Which of P, Q, G, T1 and T2 are needed: 10 electrons in 8 orbitals of formyl chloride with its C–Cl bond stretched to 2.00 Å

Formyl chloride (CHClO, SMILES O=CCl), with its C–Cl bond stretched from 1.74 to 2.00 Å. It lies in the xy plane. Bond lengths in Å: O–C 1.18. We keep 10 electrons in 8 localized RHF/6-31G orbitals, and freeze the other 22. Filled in the mean field: 1 = σ(O–C), 2 = σ(C–Cl), 3 = πz(O–C), 4 = pz(Cl), 5 = p(Cl). Empty: 6 = πz*(O–C), 7 = σ*(C–Cl), 8 = σ*(O–C).

H = Σ h_pq E_pq + ½ Σ (pq|rs)(E_pq E_rs − δ_qr E_ps), where E_pq = a_p†a_q + b_p†b_q, and a and b annihilate up and down electrons. Our bounds are for this finite model, defined by these rounded integrals, with h_pq = h_qp, (pq|rs) = (qp|rs) = (rs|pq) and all others zero. Repulsion integrals under 12 were replaced by their mean field. All energies are in millihartree.
h11 = −5038, h22 = −4074, h33 = −3810, h44 = −3517, h55 = −3518, h66 = −3521, h77 = −3675, h88 = −3280, h12 = −69, h15 = −4, h17 = −45, h18 = −83, h25 = 3, h27 = −105, h28 = 84, h34 = −31, h36 = 13, h46 = 35, h58 = −24, h78 = 54
(11|11) = 913, (11|22) = 340, (11|33) = 637, (11|44) = 215, (11|55) = 214, (11|66) = 584, (11|77) = 458, (11|88) = 763, (22|22) = 525, (22|33) = 301, (22|44) = 411, (22|55) = 412, (22|66) = 355, (22|77) = 470, (22|88) = 349, (33|33) = 583, (33|44) = 205, (33|55) = 201, (33|66) = 533, (33|77) = 387, (33|88) = 578, (44|44) = 514, (44|55) = 462, (44|66) = 234, (44|77) = 347, (44|88) = 221, (55|55) = 523, (55|66) = 228, (55|77) = 348, (55|88) = 221, (66|66) = 555, (66|77) = 438, (66|88) = 564, (77|77) = 502, (77|88) = 458, (88|88) = 697
(13|13) = 76, (16|16) = 28, (17|17) = 21, (18|18) = 172, (24|24) = 27, (25|25) = 26, (26|26) = 14, (27|27) = 129, (28|28) = 14, (36|36) = 167, (38|38) = 33, (45|45) = 28, (46|46) = 12, (47|47) = 13, (57|57) = 13, (67|67) = 22, (68|68) = 42, (78|78) = 33
(11|15) = 15, (11|17) = −25, (11|18) = 97, (11|27) = 128, (11|28) = −30, (11|36) = 71, (11|46) = −44, (11|58) = 23, (11|78) = −18, (22|12) = 13, (22|17) = 23, (22|18) = −48, (22|36) = −67, (33|17) = −14, (33|18) = 76, (33|27) = 95, (33|28) = −19, (33|36) = 95, (33|46) = −40, (33|58) = 18, (44|17) = 13, (44|18) = −18, (44|27) = −92, (44|36) = −30, (44|46) = 43, (44|58) = −18, (55|17) = 13, (55|18) = −17, (55|27) = −95, (55|36) = −28, (55|46) = 36, (55|58) = −22, (66|27) = 116, (66|46) = −39, (66|58) = 15, (77|12) = 12, (77|17) = 16, (77|18) = −45, (77|27) = 67, (77|36) = −55, (88|17) = −18, (88|18) = 61, (88|27) = 127, (88|28) = −18, (88|36) = 41, (88|46) = −41, (88|58) = 20
(12|18) = −14, (12|78) = −12, (13|68) = 50, (16|38) = 29, (17|18) = −16, (17|36) = −14, (17|78) = −13, (18|27) = −28, (18|34) = −15, (18|36) = 129, (18|78) = −13, (24|47) = −16, (25|57) = −17, (26|67) = 16, (27|36) = −30, (27|46) = −30, (27|58) = 14, (28|78) = 18, (34|36) = −20, (36|78) = −13

We want the energy E of the lowest singlet to within 1.5. In which order should the standard conditions be added, and which make others redundant? The variational 2-RDM (two-electron reduced density matrix) lower bound, or bootstrap, is a semidefinite program. Its unknowns are the one- and two-body moments (expectation values), and it minimizes ⟨H⟩ under conditions that the true state meets. The moments that it finds, the minimizer, need not be those of any state. They can be taken real, and averaged over spin rotations and the changes of orbitals' signs that leave H unchanged. They obey the sum rules ⟨N⟩ = 10, ⟨E_pq N⟩ = 10⟨E_pq⟩ and ⟨S²⟩ = 0, with ⟨b_p†a_q S₊⟩ = 0 since S₊ = Σ a_p†b_p annihilates a singlet. The usual conditions are ⟨O†O⟩ ≥ 0 for every O that removes two electrons (the P condition), adds two (Q) or moves one (G), and each splits into a singlet and a triplet block by the spin of O. We start with P alone. We leave aside doublet T2, which is by far the largest block. At each step we try several further conditions, and keep the cheapest that meets the target, or else the cheapest that gains at least nine tenths as much as the best.

For orbital 1, say, α1 = a1†a1, β1 = b1†b1, α1′ = 1 − α1, n1 = E11, m1 = 2 − n1, S1 is its spin, and z1, s1 and d1 project on zero, single and double occupation. A configuration lists the number of electrons in each orbital. The upper bound comes from a truncated configuration-interaction (CI) trial state, here multireference CISD (up to two electrons moved from 22222000 or 22022200), at −23659.353. Its main configurations, with their weights rounded down, are 22222000 93.8%, 22022200 3.1%, 20222020 1.1%, 12122101 0.72%, 22122100 0.23%, 02222002 0.21%. We build several such states with the help of full CI, which is affordable here, and pick one with a small error. Full CI also guides the search, by showing how much is left to gain. Numbers are computed in floating point unless they are called proved. Proved bounds are rounded outwards. Unproved energies and gains can be off by 1 in their last digit, as we round them so that they add up. Working uses the printed numbers, an expectation value given without working uses the unrounded moments, and a 0 may be a small number rounded.

Step 1. P alone gives −33479.205, which leaves a gap of 9819.852. We show a few of the moments, rounded, in units of 10⁻³. We mostly pick ones that differ a lot from the trial state's, or that a test below depends on.
moment | meaning | trial state | minimizer
m1 | holes in σ(O–C) | 13 | −2909
z1 | σ(O–C) empty | 3 | −3909
z4 | pz(Cl) empty | 0 | −3932
m1m4 | holes in σ(O–C) times holes in pz(Cl) | 0 | 27908
S1·S4 | spin correlation of σ(O–C) and pz(Cl) | 0 | −3634
E64 | an electron from pz(Cl) to πz*(O–C) | −28 | 553
E81 | an electron from σ(O–C) to σ*(O–C) | 15 | 648
Against the trial state, the minimizer changes the terms of H that move no electrons by −9217.56. Among the others, it saves most on moving an electron from pz(Cl) to πz*(O–C) (−398.97), then an electron from σ(O–C) to σ*(O–C) (−314.00).

To find the numbered tests, we scan thousands of simple inequalities at the minimizer, and pick a few that it breaks, favouring short ones with a large estimated gain.

(1) This tests a diagonal element of G on σ(O–C), with u = α1′.
⟨u†u⟩ = ⟨α1′⟩ = ⟨½ m1⟩ = ½(−2909) = −1454.5, which is impossible. The trial state gives 6.6.

(2) This tests a diagonal element of Q on σ(O–C), with u = a1†b1†.
⟨u†u⟩ = ⟨α1′β1′⟩ = ⟨z1⟩ = −3909, which is impossible. The trial state gives 2.5.

Erdahl's T1 condition is ⟨O†O + OO†⟩ ≥ 0 for any sum O of products of three annihilators. The three-body terms cancel. T2 is like T1, but for products of a creator followed by two annihilators. Doublet or quartet limits O to that spin.
A condition's cost is its number of Lagrange multipliers: one for an equation or inequality, and r(r + 1)/2 for each spin block with r rows, which makes 6304 for P, Q and G. Its least eigenvalue is that of its matrix at the current minimizer, in the moments' units, with a row for each distinct product of operators. Its gain is the rise in the bound when we add it and solve again.
condition | cost | least eigenvalue | gain
singlet Q | 666 | −3999 | 6862.734
triplet Q | 406 | −1500 | 6820.556
singlet G | 2080 | −19979 | 9773.200
triplet G | 2080 | −9990 | 7778.050
doublet T1 | 14196 | −3999 | 8525.538
quartet T1 | 1596 | −1500 | 6051.434
quartet T2 | 25200 | −9998 | 9610.009
We keep singlet G, and the gap falls to 46.652.

Step 2.
moment | meaning | trial state | minimizer
m4 | holes in pz(Cl) | 3 | 66
z4 | pz(Cl) empty | 0 | −27
S4·S5 | spin correlation of pz(Cl) and p(Cl) | 0 | −127
E54² | a pair from pz(Cl) to p(Cl) | 0 | −308
E72² | a pair from σ(C–Cl) to σ*(C–Cl) | −212 | −433
With K = n6 + n7 + n8 electrons excited, ⟨K(K − 1)⟩/⟨K⟩ would be 1 for double excitations alone. It is 1.03 in the trial state and 2.43 in the minimizer, whose excitations come in larger bunches.

(3) This tests the amplitude for moving a pair from pz(Cl) to p(Cl) with the T1 operators u = a4b4a7 and v = a5b5a7, writing (u,v) for ⟨u†v + vu†⟩.
(u,u) = ⟨α4β4α7 + α4′β4′α7′⟩ = ⟨½ n7 + z4 − ½ m4n7⟩ = ½(75) + (−27) − ½(36) = −7.5, which is already impossible
(v,v) = ⟨α5β5α7 + α5′β5′α7′⟩ = ⟨½ n7 + z5 − ½ m5n7⟩ = ½(75) + (−24) − ½(34) = −3.5, which is already impossible
(u,v) = ⟨a5†b5†b4a4⟩ = ⟨½ E54²⟩ = ½(−308) = −154
For O = u + v, (O,O) = −7.5 + (−3.5) + 2(−154) = −319, which is impossible. The trial state gives 26.4.

(4) This tests a diagonal element of T2 on σ(O–C), pz(Cl) and p(Cl), with u = a1†a4a5.
(u,u) = ⟨α1′α4α5 + α1α4′α5′⟩ = ⟨½ m1 − ¼ m1m4 − ¼ m1m5 + ¼ m4m5 − ⅓ S1·S4 − ⅓ S1·S5 + ⅓ S4·S5⟩ = ½(14) − ¼(15) − ¼(14) + ¼(10) − ⅓(3) − ⅓(3) + ⅓(−127) ≈ −42, which is impossible. The trial state gives 6.5.

condition | cost | least eigenvalue | gain
singlet Q | 666 | −183 | 26.784
triplet Q | 406 | −40 | 19.398
triplet G | 2080 | −169 | 32.873
doublet T1 | 14196 | −177 | 36.586
quartet T1 | 1596 | −32 | 16.918
quartet T2 | 25200 | −170 | 39.848
We keep doublet T1, and the gap falls to 10.066.

Step 3. The unit is now 10⁻⁴.
moment | meaning | trial state | minimizer
m1 | holes in σ(O–C) | 131 | 87
m4 | holes in pz(Cl) | 33 | 197
S1·S8 | spin correlation of σ(O–C) and σ*(O–C) | −46 | −93
S3·S4 | spin correlation of πz(O–C) and pz(Cl) | −3 | −87
E81² | a pair from σ(O–C) to σ*(O–C) | −952 | −1392
⟨K(K − 1)⟩/⟨K⟩ is 1.19, against 1.03 in the trial state.

(5) This tests the amplitude for moving a pair from σ(O–C) to σ*(O–C) with the G operators u = b1†a8 and v = b8†a1.
⟨u†u⟩ = ⟨β1′α8⟩ = ⟨¼ m1n8 + ⅓ S1·S8⟩ = ¼(157) + ⅓(−93) = 8.25
⟨v†v⟩ = ⟨α1β8′⟩ = ⟨1 − ½ m1 − ½ n8 + ¼ m1n8 + ⅓ S1·S8⟩ = 10000 − ½(87) − ½(231) + ¼(157) + ⅓(−93) ≈ 9849
⟨u†v⟩ = ⟨−a8†b8†b1a1⟩ = ⟨−½ E81²⟩ = −½(−1392) = 696
For O = 17u − v, ⟨O†O⟩ = 289(8.25) + 9849 − 34(696) ≈ −11431, which is impossible. The trial state gives 1810.

(6) This tests the spins and occupations of σ(O–C) and σ*(O–C) with the Q operators u = a1†b8† and v = b1†a8†.
⟨u†u⟩ = ⟨α1′β8′⟩ = ⟨½ m1 − ¼ m1n8 − ⅓ S1·S8⟩ = ½(87) − ¼(157) − ⅓(−93) ≈ 35
⟨v†v⟩ = ⟨β1′α8′⟩ = ⟨½ m1 − ¼ m1n8 − ⅓ S1·S8⟩ = ½(87) − ¼(157) − ⅓(−93) ≈ 35
⟨u†v⟩ = ⟨−a1†b8†b1a8⟩ = ⟨⅔ S1·S8⟩ = ⅔(−93) = −62
For O = u + v, ⟨O†O⟩ = 35 + 35 + 2(−62) = −54, which is impossible. The trial state gives 13.4.

condition | cost | least eigenvalue | gain
singlet Q | 666 | −105 | 5.570
triplet Q | 406 | −44 | 3.132
triplet G | 2080 | −81 | 5.354
quartet T1 | 1596 | −25 | 1.807
quartet T2 | 25200 | −68 | 4.845
We keep singlet Q, and the gap falls to 4.496.

Step 4.
moment | meaning | trial state | minimizer
m4 | holes in pz(Cl) | 33 | 105
m3n7 | holes in πz(O–C) times electrons in σ*(C–Cl) | 32 | 245
S1·S3 | spin correlation of σ(O–C) and πz(O–C) | −30 | −52
S2·S7 | spin correlation of σ(C–Cl) and σ*(C–Cl) | −27 | −53
E61E83 | electrons from σ(O–C) to πz*(O–C) and from πz(O–C) to σ*(O–C) | 157 | −7
Against the trial state, the minimizer changes the terms of H that move no electrons by +7.61. Among the others, it saves most on moving two electrons from σ(O–C) and πz(O–C) to πz*(O–C) and σ*(O–C) (−2.90), then two electrons from σ(C–Cl) and pz(Cl) to πz*(O–C) and σ*(C–Cl) (−2.34), then a pair from σ(O–C) to σ*(O–C) (−1.71).
⟨K(K − 1)⟩/⟨K⟩ is 1.30, against 1.03 in the trial state.

(7) This tests the spins and occupations of σ(O–C), πz(O–C) and σ*(O–C) with the T2 operators u = b1†a1a3 and v = b8†a3a8.
(u,u) = ⟨α1β1′α3 + α1′β1α3′⟩ = ⟨½ m1 − z1 + ⅔ S1·S3⟩ = ½(136) − 30 + ⅔(−52) ≈ 3.3
(v,v) = ⟨α3α8β8′ + α3′α8′β8⟩ = ⟨½ n8 − d8 + ⅔ S3·S8⟩ = ½(152) − 31 + ⅔(15) = 55
(u,v) = ⟨a1†b8†b1a8⟩ = ⟨−⅔ S1·S8⟩ = −⅔(−54) = 36
For O = 2u − v, (O,O) = 4(3.3) + 55 − 4(36) ≈ −76, which is impossible. The trial state gives 9.7.

(8) An odd number of electrons in σ*(C–Cl) leaves a net spin. With Y = n7 − 1 and T = 2 S2 + S7, Y + 2Tz is odd, so its square is at least 1, and averaging over rotations gives 3Y² + 4T² ≥ 3.
⟨Y²⟩ = ⟨1 − n7 + 2 d7⟩ = 10000 − 383 + 2(138) = 9893
⟨T²⟩ = ⟨3 s2 + ¾ s7 + 4 S2·S7⟩ = 3(38) + ¾(107) + 4(−53) = −17.75
⟨3Y² + 4T² − 3⟩ = 3(9893) + 4(−17.75) − 30000 = −392, which is impossible. The trial state gives 9.1.

condition | cost | least eigenvalue | gain
triplet Q | 406 | −23 | 1.295
triplet G | 2080 | −20 | 0.740
quartet T1 | 1596 | −21 | 0.884
quartet T2 | 25200 | −35 | 1.792
We keep quartet T2, and the gap falls to 2.704.

Step 5.
moment | meaning | trial state | minimizer
z5 | p(Cl) empty | 1 | 2
m1n7 | holes in σ(O–C) times electrons in σ*(C–Cl) | 8 | 80
m3n7 | holes in πz(O–C) times electrons in σ*(C–Cl) | 32 | 117
m4m5 | holes in pz(Cl) times holes in p(Cl) | 0 | −17
E81E63 | electrons from σ(O–C) to σ*(O–C) and from πz(O–C) to πz*(O–C) | −1517 | −1593
⟨K(K − 1)⟩/⟨K⟩ is 1.22, against 1.03 in the trial state.

(9) X = α4′ + α5′ + β5′ takes integer values, so X(X − 1) ≥ 0.
⟨½X(X − 1)⟩ = ⟨α4′α5′ + α4′β5′ + α5′β5′⟩ = −6 + (−3) + 2 = −7, which is impossible. The trial state gives 1.

condition | cost | least eigenvalue | gain
triplet Q | 406 | −6.0 | 0.364
triplet G | 2080 | −1.1 | 0.008
quartet T1 | 1596 | −3.1 | 0.070
The last addition has cut the gain of triplet G from 0.740 to 0.008. We keep triplet Q, and the gap falls to 2.340.

We stop here, at our limit of five steps.

The bound falls short of the target.

T2′ extends T2 by letting each of its two squares add its own single annihilators, on any of the same orbitals, to O.
We are left with singlet P, triplet P, singlet G, doublet T1, singlet Q, quartet T2 and triplet Q, which cost 43620 and leave 2.340. For comparison, P, Q and G leave 5.616, and all nine blocks leave 2.335. Adding all of T2′ to those, at a cost of 164856, would leave 1.083.

For the conditions that we kept, the Lagrange multipliers write H as a constant plus terms with nonnegative expectation values (a sum-of-squares certificate, too long to print). Rounding them and the trial state, checking in exact arithmetic and rounding the result outwards proves −23661.693 ≤ E ≤ −23659.352.
Evaluating the certificate in the trial state shows where the remaining gap is, rounded so as to add up: 0.077 in singlet P, 1.238 in singlet G, 0.247 in doublet T1, 0.327 in singlet Q, 0.382 in quartet T2 and 0.069 in triplet Q. The other condition has under 0.001. Full CI gives −23660.291, so 0.938 of the gap is the trial state's own error.